Local energies for the three-state quantum Potts model on a pentagon

The bonds ⟨ij⟩ are 1–2, 1–5, 2–3, 3–4, 4–5. Each site has one of three colours. A bond with equal colours has energy J, and each change of one site's colour has amplitude −h. Enclose the lowest eigenvalue E₀ for
  (a) J = 3; h = 2
  (b) J = −4; h = 3

Bounds are rounded outwards (lower ones down, upper ones up). Percentages come from the rounded numbers as printed.

(a) No off-diagonal element is positive, so by Perron–Frobenius some ground state is nonnegative and has every symmetry. Up to the site permutations (1 2 3 4 5) and (1 2)(3 5), and renaming the colours, the amplitudes (with their weights) are ψ₁ on AAAAA (3), ψ₂ on AAAAB (30), ψ₃ on AAABB (30), ψ₄ on AAABC (30), ψ₅ on AABAB (30), ψ₆ on AABAC (30), ψ₇ on AABBC (30), ψ₈ on AABCB (30), ψ₉ on ABABC (30). The weight w counts the configurations that share an amplitude. H is symmetric for the squared norm Σ wψ², and ⟨H⟩ = Σ wψ(Hψ)/Σ wψ². On the amplitudes, H acts as
  (Hψ)₁ = 15ψ₁ − 20ψ₂
  (Hψ)₂ = −2ψ₁ + 7ψ₂ − 4ψ₃ − 4ψ₄ − 4ψ₅ − 4ψ₆
  (Hψ)₃ = −4ψ₂ + 5ψ₃ − 4ψ₄ − 2ψ₅ − 4ψ₇ − 2ψ₈
  (Hψ)₄ = −4ψ₂ − 4ψ₃ + 6ψ₄ − 4ψ₇ − 4ψ₈ − 4ψ₉
  (Hψ)₅ = −4ψ₂ − 2ψ₃ − ψ₅ − 4ψ₆ − 2ψ₈ − 4ψ₉
  (Hψ)₆ = −4ψ₂ − 4ψ₅ + 3ψ₆ − 4ψ₇ − 4ψ₈ − 4ψ₉
  (Hψ)₇ = −4ψ₃ − 4ψ₄ − 4ψ₆ + 2ψ₇ − 4ψ₈
  (Hψ)₈ = −2ψ₃ − 4ψ₄ − 2ψ₅ − 4ψ₆ − 4ψ₇ + 3ψ₈ − 4ψ₉
  (Hψ)₉ = −4ψ₄ − 4ψ₅ − 4ψ₆ − 4ψ₈ − 4ψ₉
The row sums are −5, −11, −11, −14, −17, −17, −14, −17, −20, so E₀ ≥ −20 (Gershgorin).

For any positive ψ, the lowest level is a weighted average of the entry-by-entry ratios Hψ/ψ, as the overlap of ψ with that nonnegative ground state shows. So the least ratio is a lower bound (Barta), while ⟨H⟩ is an upper bound. ψ = (2, 3, 3, 4, 5, 5, 4, 5, 6) gives Hψ = (−30, −51, −49, −60, −77, −77, −60, −77, −100), with ratios of about −15, −17, −16.33, −15, −15.4, −15.4, −15, −15.4, −16.67. The least gives E₀ ≥ −17, and ⟨H⟩ = (−180 − 4590 − 4410 − 7200 − 11550 − 11550 − 7200 − 11550 − 18000)/(12 + 270 + 270 + 480 + 750 + 750 + 480 + 750 + 1080) = −4235/269 ≤ −15.7434.

ψ = (7, 10, 10, 12, 15, 15, 12, 15, 19) gives Hψ = (−95, −152, −146, −192, −241, −239, −184, −237, −304), with ratios of about −13.57, −15.2, −14.6, −16, −16.07, −15.93, −15.33, −15.8, −16. The least gives E₀ ≥ −241/15 ≥ −16.0667, and ⟨H⟩ = (−1995 − 45600 − 43800 − 69120 − 108450 − 107550 − 66240 − 106650 − 173280)/(147 + 3000 + 3000 + 4320 + 6750 + 6750 + 4320 + 6750 + 10830) ≤ −15.7560.

Hence −16.0667 ≤ E₀ ≤ −15.7560, a gap of 2.0% of the trial energy's depth below the best unsymmetrized configuration (at 0). Numerically (uncertified) E₀ ≈ −15.7674, so the lower bound has 96% of the slack.

(b) Now
  (Hψ)₁ = −20ψ₁ − 30ψ₂
  (Hψ)₂ = −3ψ₁ − 15ψ₂ − 6ψ₃ − 6ψ₄ − 6ψ₅ − 6ψ₆
  (Hψ)₃ = −6ψ₂ − 18ψ₃ − 6ψ₄ − 3ψ₅ − 6ψ₇ − 3ψ₈
  (Hψ)₄ = −6ψ₂ − 6ψ₃ − 8ψ₄ − 6ψ₇ − 6ψ₈ − 6ψ₉
  (Hψ)₅ = −6ψ₂ − 3ψ₃ − 10ψ₅ − 6ψ₆ − 3ψ₈ − 6ψ₉
  (Hψ)₆ = −6ψ₂ − 6ψ₅ − 4ψ₆ − 6ψ₇ − 6ψ₈ − 6ψ₉
  (Hψ)₇ = −6ψ₃ − 6ψ₄ − 6ψ₆ − 14ψ₇ − 6ψ₈
  (Hψ)₈ = −3ψ₃ − 6ψ₄ − 3ψ₅ − 6ψ₆ − 6ψ₇ − 4ψ₈ − 6ψ₉
  (Hψ)₉ = −6ψ₄ − 6ψ₅ − 6ψ₆ − 6ψ₈ − 6ψ₉
The row sums are −50, −42, −42, −38, −34, −34, −38, −34, −30, so E₀ ≥ −50.

ψ = (6, 4, 4, 4, 3, 3, 4, 3, 3) gives Hψ = (−240, −162, −162, −140, −111, −114, −140, −117, −96), with ratios −40, −40.5, −40.5, −35, −37, −38, −35, −39, −32. The least gives E₀ ≥ −81/2 = −40.5, and ⟨H⟩ = (−4320 − 19440 − 19440 − 16800 − 9990 − 10260 − 16800 − 10530 − 8640)/(108 + 480 + 480 + 480 + 270 + 270 + 480 + 270 + 270) = −9685/259 ≤ −37.3938.

ψ = (18, 11, 11, 9, 7, 7, 9, 7, 6) gives Hψ = (−690, −423, −414, −336, −268, −268, −330, −268, −216), with ratios of about −38.33, −38.45, −37.64, −37.33, −38.29, −38.29, −36.67, −38.29, −36. The least gives E₀ ≥ −423/11 ≥ −38.4546, and ⟨H⟩ = (−37260 − 139590 − 136620 − 90720 − 56280 − 56280 − 89100 − 56280 − 38880)/(972 + 3630 + 3630 + 2430 + 1470 + 1470 + 2430 + 1470 + 1080) ≤ −37.7252.

Hence −38.4546 ≤ E₀ ≤ −37.7252, a gap of 4.1% of the trial energy's depth below the best unsymmetrized configuration (at −20). Numerically E₀ ≈ −37.7502, so the lower bound has 97% of the slack.